Temple's bound for H₆⁵⁺ as a piece of the square lattice

Nuclei 1–6, each of charge 1, are fixed in the xy plane at (0,0), (0,1), (1,1), (1,2), (2,2) and (3,2), in units of 2.5. An electron in ℝ³, at distances r₁, …, r₆ from them, has H = −½Δ − 1/r₁ − … − 1/r₆ in atomic units. We enclose its ground energy E from a trial function's mean ⟨H⟩ and variance σ².

Bounds are rounded outwards (lower ones down, upper ones up), and gaps come from the printed numbers. Each basis's ⟨H⟩ and Eckart's numerator are rounded up, and ρ and Eckart's denominator down.

The point group is Cs, and no two sites are equivalent. The distances, which the sums use unrounded, are
site | to 1 | to 2 | to 3 | to 4 | to 5 | to 6 | others' charge/distance, summed | ⟨H⟩ in its 1s orbital
1 | 0 | 2.5 | 3.54 | 5.59 | 7.07 | 9.01 | 1.11 | −1.60
2 | 2.5 | 0 | 2.5 | 3.54 | 5.59 | 7.91 | 1.39 | −1.87
3 | 3.54 | 2.5 | 0 | 2.5 | 3.54 | 5.59 | 1.54 | −2.02
4 | 5.59 | 3.54 | 2.5 | 0 | 2.5 | 5 | 1.46 | −1.94
5 | 7.07 | 5.59 | 3.54 | 2.5 | 0 | 2.5 | 1.40 | −1.88
6 | 9.01 | 7.91 | 5.59 | 5 | 2.5 | 0 | 1.02 | −1.51

The ground state has no node, so the group leaves it unchanged, and all trial functions below are invariant too. If ρ is at most the next level of that symmetry, then ⟨(H−E)(H−ρ)⟩ ≥ 0, so E ≥ ⟨H⟩ − σ²/(ρ − ⟨H⟩) once ⟨H⟩ < ρ. Birman–Schwinger with N Sturmian shells on each of the 6 sites and a bounded tail certifies these floors under the first three such levels:
N | lowest | second | third | time
2 | −3.60 | −3.58 | −3.57 | 30 ms
4 | −2.39 | −2.28 | −2.19 | 50 ms
6 | −2.21 | −2.04 | −1.90 | 0.1 s
8 | −2.18 | −1.98 | −1.81 | 0.7 s
10 | −2.166 | −1.962 | −1.785 | 2.9 s
So take ρ = −1.97.

As a first trial function u, add up
e^(−r₁²);
5e^(−r₂²);
2e^(−0.12r₃²) + 10e^(−r₃²);
e^(−0.12r₄²) + 7e^(−r₄²);
4e^(−r₅²);
e^(−r₆²).
With T = −½Δ and V = T − H, normalized u has ⟨T⟩ = 0.5568, ⟨V⟩ = 2.6139, ‖Tu‖² = 1.148, 2⟨Tu,Vu⟩ = 4.209 and ⟨V²⟩ = 7.877. So ⟨H⟩ is in [−2.0572, −2.0571] and σ² = ‖Hu‖² − ⟨H⟩² ≈ 1.148 − 4.209 + 7.877 − 4.232, from unrounded integrals, is at most 0.585, which gives E ≥ −2.0572 − 0.585/0.0871 ≥ −8.78.

Now give each site Gaussians with exponents 0.025×2.5ʲ, j = 0–31 for s, 1–10 for p, 1–6 for d and 2–4 for f, and keep their combinations of that symmetry; the interval integrals take 17 s. Temple uses the Ritz vector, and Lehmann's bound is Temple's maximized over the basis, which grows in j or in angular momentum, whichever gives the smaller σ². The split is the percentage of σ² within 0.12 of a site, from 0.12 to 1.2, and beyond 1.2 (uncertified).
basis | size | ⟨H⟩ | σ² ≤ | split | Temple | Lehmann | its gap/(−E)
s, j≤3 | 24 | −2.089 | 0.354 | 37/52/11 | −5.07 | −4.88 | 129%
s, j≤6 | 42 | −2.134 | 0.240 | 76/17/7 | −3.60 | −3.41 | 59%
s, j≤10 | 66 | −2.136 | 0.0751 | 56/21/23 | −2.59 | −2.55 | 19%
s, j≤15 | 96 | −2.136 | 0.0381 | 13/42/45 | −2.37 | −2.34 | 9.5%
sp, j≤15 | 216 | −2.1563 | 0.00673 | 61/17/22 | −2.193 | −2.191 | 1.6%
sp, j≤20 | 246 | −2.1563 | 0.00312 | 15/36/49 | −2.174 | −2.172 | 0.73%
spd, j≤20 | 354 | −2.15715 | 0.000613 | 68/14/18 | −2.1605 | −2.1603 | 0.15%
spd, j≤25 | 384 | −2.15715 | 0.000241 | 19/36/45 | −2.1585 | −2.1583 | 0.053%
spdf, j≤25 | 456 | −2.157177 | 7.38×10⁻⁵ | 60/17/23 | −2.15758 | −2.15753 | 0.016%
spdf, j≤31 | 492 | −2.157177 | 3.41×10⁻⁵ | 14/36/50 | −2.15736 | −2.15732 | 0.0066%
In the last row Temple's bound is 3.41×10⁻⁵/0.187 ≈ 0.00018 under ⟨H⟩, and beats the Sturmian floor −2.166.

Raising the top exponent from 6.1 to 238 divides σ² by 3.2 and lifts Temple's bound by 1.0, while the unrounded ⟨H⟩ moves by 0.002. A missing cusp costs variance in proportion to (charge × ψ)² at the site. The best ψ has |ψ| = 0.053 at {1}, |ψ| = 0.21 at {2}, |ψ| = 0.42 at {3}, |ψ| = 0.32 at {4}, |ψ| = 0.16 at {5} and |ψ| = 0.019 at {6}, which, counting every site, predicts shares of 1%, 13%, 50%, 29%, 7% and <1%; within 0.12 of the sites, the row s, j≤6 has 1%, 12%, 51%, 28%, 8% and <1%.

Leaving out some of the 492 functions moves the two unrounded bounds as follows:
left out | ⟨H⟩ rises by | Lehmann falls by
j>10 | 6.2×10⁻⁶ | 0.20
exponents up to 0.0625 | 8.9×10⁻⁷ | 8.5×10⁻⁶
p | 0.0012 | 0.027
d | 0.00047 | 0.0082
f | 2.7×10⁻⁵ | 0.00073
those on {1} | 0.00049 | 0.0024
those on {2} | 0.0066 | 0.010
those on {3} | 0.030 | 0.15
those on {4} | 0.015 | 0.039
those on {5} | 0.0038 | 0.0049
those on {6} | 5.7×10⁻⁵ | 0.00053

The second level's floor from N = 4, −2.28, is under E itself and can't serve as ρ. With ρ = −2.04 from N = 6, Temple's last gap would be 0.00029 in place of 0.00018. Lehmann's method with two levels under ρ = −1.79 gives E ≥ −2.15725. Its floor for the second level of this symmetry, with the second Ritz value, puts that level in [−1.94733, −1.94719], which is [0.20984, 0.21006] above E. By Eckart's inequality, at most (⟨H⟩ − E)/(ρ − E) ≤ 7.3×10⁻⁵/0.187 ≤ 0.00040 of the last Ritz vector's squared norm lies outside the true state. Altogether −2.15725 ≤ E ≤ −2.157177.